A wire with seven sharp bends

A hard-walled strip of width 1 has mitred corners. Its centre line comes from infinity, turns 75° left at A, runs 2.5, turns 120° right at B, runs 2.5, turns 120° left at C, runs 2, turns 75° right at D, runs 1, turns 60° right at E, runs 1.5, turns 105° left at F, runs 2, turns 60° right at G, and goes on for ever. Bound the eigenvalues λₙ of −∇² below the continuum's edge π².

Bounds are rounded outwards (lower ones down, upper ones up). Gaps and binding energies come from the printed numbers.

A 60° sector of radius 2 fits into the outer corner at B, out to the inner corner. The first zero of J₃ is below 6.381, so λ₁ ≤ (6.381/2)² ≤ 10.18, too high to show binding.

Let the two leads start 1/4 beyond the first and last inner corners. Cut each lead off. A hard wall at the cut raises the levels. A Robin wall with the coefficient κ = √(t − ε), where t is that lead's threshold, can only lower any level that lies below the energy ε. With ε at the edge, finite elements (Lehmann–Goerisch from below, Ritz from above) bracket the count:

lead kept, in widths | Robin levels ≥ | hard levels ≤ | count | time
0 | 7.607, 8.248, 8.504, 9.339, 9.706, 10.26 | 7.614, 8.272, 8.568, 9.982 | 3 to 5 | 0.8 s
1/2 | 7.609, 8.258, 8.528, 9.489, 9.740, 10.20 | 7.613, 8.266, 8.550, 9.937 | 3 to 5 | 0.8 s
3/2 | 7.609, 8.260, 8.537, 9.596, 9.770, 10.12 | 7.612, 8.264, 8.541, 9.798, 9.900 | 4 to 5 | 0.8 s

Putting ε at each level gives the lower bounds below, and trial tails that decay at the rate κ give the upper ones. Binding is the edge minus the upper bound.

n | κ | lower | upper | binding/edge | gap/binding
1 | 1.502 | 7.61105 | 7.61144 | 22.9% | 0.017%
2 | 1.267 | 8.26199 | 8.26250 | 16.3% | 0.032%
3 | 1.153 | 8.53933 | 8.53979 | 13.5% | 0.035%
4 | 0.4496 | 9.66694 | 9.66727 | 2.05% | 0.16%
5 | 0.2444 | 9.80958 | 9.80979 | 0.61% | 0.35%

So exactly five levels lie below the edge, and the hard walls miss one. By the same method, a lone bend has its lowest level in [9.7195, 9.7199] at 60°, [9.5159, 9.5166] at 75°, [8.6429, 8.6454] at 105° and [7.9131, 7.9186] at 120°. So by the upper bounds λ₁ binds 1.16 times as strongly as the sharpest bend alone. The table gives the trial probabilities (uncertified).

n | AB | BC | CD | DE | EF | FG | both ends
1 | 21.6% | 53.1% | 24.3% | 0.7% | 0.2% | <0.1% | 0.1%
2 | 29.8% | 33.6% | 27.1% | 3.3% | 3.5% | 2.1% | 0.6%
3 | 1.9% | 3.9% | 3.3% | 4.9% | 42.7% | 41.6% | 1.7%
4 | 29.4% | 2.5% | 1.1% | 1.2% | 0.3% | 0.6% | 64.9%
5 | 0.8% | 2.6% | 9.5% | 17.3% | 5.6% | 15.1% | 49.1%